Lower bounds from smaller clusters, for charges (−1, +4, −1, −1) of masses (2, 1, 1, 1) in a plane

Four point charges move in a continuous plane, with H = Σ pᵢ²/2mᵢ + Σᵢ<ⱼ qᵢqⱼ/rᵢⱼ and ħ = 1. Particles 1 to 4 have charges −1, +4, −1, −1 and masses 2, 1, 1, 1. E is the bottom of the spectrum, at zero total momentum, with identical particles symmetric in space. Labels such as 12 name groups of particles. Bound E by splitting H.

Bounds are rounded outwards (lower ones down, upper ones up). Gaps, and percentages of them, come from the printed numbers.

If H is split into pieces, E is at least the sum of their ground energies. An attraction −g/r with kinetic energy νk²/2, where the momentum k is conjugate to the separation, has the ground energy −2g²/ν. An isolated pair has ν = 1/mᵢ + 1/mⱼ:
attracting pairs | g | ν | energy alone
12 | 4 | 1.5 | −64/3
23, 24 | 4 | 2 | −16

Drop the repulsions (13, 14, 34) and divide each particle's kinetic energy equally among its attractions. Rounded down, the pairs get ν₁₂ = 5/6; ν₂₃ = ν₂₄ = 4/3, so E ≥ −2[16/(5/6) + 2 × 16/(4/3)] = −86.40. Better, particle 2 gives 0.66 to 12, 0.17 to 23 and 0.17 to 24. Then ν₁₂ = 1.16; ν₂₃ = ν₂₄ = 1.17, and E ≥ −2[16/1.16 + 2 × 16/1.17] ≥ −82.29.

At zero total momentum p₁ can be eliminated, and any combination Σcₙpₙ with cⱼ − cᵢ = 1 (and c₁ = 0) is conjugate to the separation of i and j. A semidefinite program picks
k₁₂ = p₂ + 0.611p₃ + 0.611p₄, ν₁₂ = 1.315
k₂₃ = −0.231p₂ + 0.769p₃ + 0.003p₄, ν₂₃ = 1.704
k₂₄ = −0.231p₂ + 0.003p₃ + 0.769p₄, ν₂₄ = 1.704
To three decimals, Σνk² is 1.497p₂² + 1.499p₃² + 1.499p₄² + 0.999p₂·p₃ + 0.999p₂·p₄ + 0.998p₃·p₄, and twice the kinetic energy is 1.5p₂² + 1.5p₃² + 1.5p₄² + p₂·p₃ + p₂·p₄ + p₃·p₄. Unrounded, the latter minus the former is positive semidefinite. So E ≥ −2[16/1.315 + 2 × 16/1.704] ≥ −61.90.

A triple can also keep part of a repulsion. Each takes a positive part of the kinetic form, which fixes its three ν (rounded here, with their shares of the isolated values; the rest of each is spent in triples that lack that pair). Its energy is at least inf (hφ)/φ for its Hamiltonian h and any φ > 0 (Barta). Here log φ is a polynomial of 255 terms in compactified distances, and Bernstein expansions verify the infimum. With optimized shares:
123 (and likewise 124): potential −2/r₁₂ − 2.2/r₂₃ + 1/r₁₃, with ν₁₂ = 0.7303 (49%), ν₂₃ = 1.0590 (53%), ν₁₃ = 0.5978 (40%). Its pair 12 alone would have −10.95, and the triple is above −16.010.
234: potential −1.8/r₂₃ − 1.8/r₂₄ + 1/r₃₄, with ν₂₃ = 0.8565 (43%), ν₂₄ = 0.8565 (43%), ν₃₄ = 0.7149 (36%). Its pair 23 alone would have −7.566, and the triple is above −11.185.
So E ≥ −2 × 16.010 − 11.185 ≥ −43.21.

From above, 200 correlated Gaussians give E ≤ −42.11, in ball arithmetic. Relative to that energy:
pieces | E ≥ | gap | seconds
pairs, equal shares | −86.40 | 105% | –
pairs, tuned shares | −82.29 | 95% | –
pairs, mixed momenta | −61.90 | 47% | 0.02
triples | −43.21 | 2.6% | 74
Thus −43.21 ≤ E ≤ −42.11, from the row for triples. Triples close 94% of the gap that pairs leave.

The rest is uncertified. The triples' own trial energies add up to −42.93, so up to about 25% of their gap comes from bounding them, and the rest from the splitting. With the repulsions dropped, the best triples would give about −60.5. In the Gaussian state the repulsion is 10.5 (13, 14) and 4.26 (34), or 75% of the pairs' gap of 19.79. Each triple's mean in that state exceeds its bound. The last column is the loss, relative to |E|, of the best splitting without that triple and its copies.
triple | mean | excess, over all copies | loss without it
123 (×2) | −15.649 | 0.722 | 30%
234 | −10.814 | 0.371 | 11%

The relaxations' optimal ⟨1/r⟩, beside the Gaussian state's:
pairs | coupling | pairs' optimum | triples' optimum | Gaussians
12 | −4 | 12.2 | 10 | 10.4
13, 14 | +1 | dropped | 5.1 | 5.26
23, 24 | −4 | 9.39 | 7.3 | 7.18
34 | +1 | dropped | 4.0 | 4.26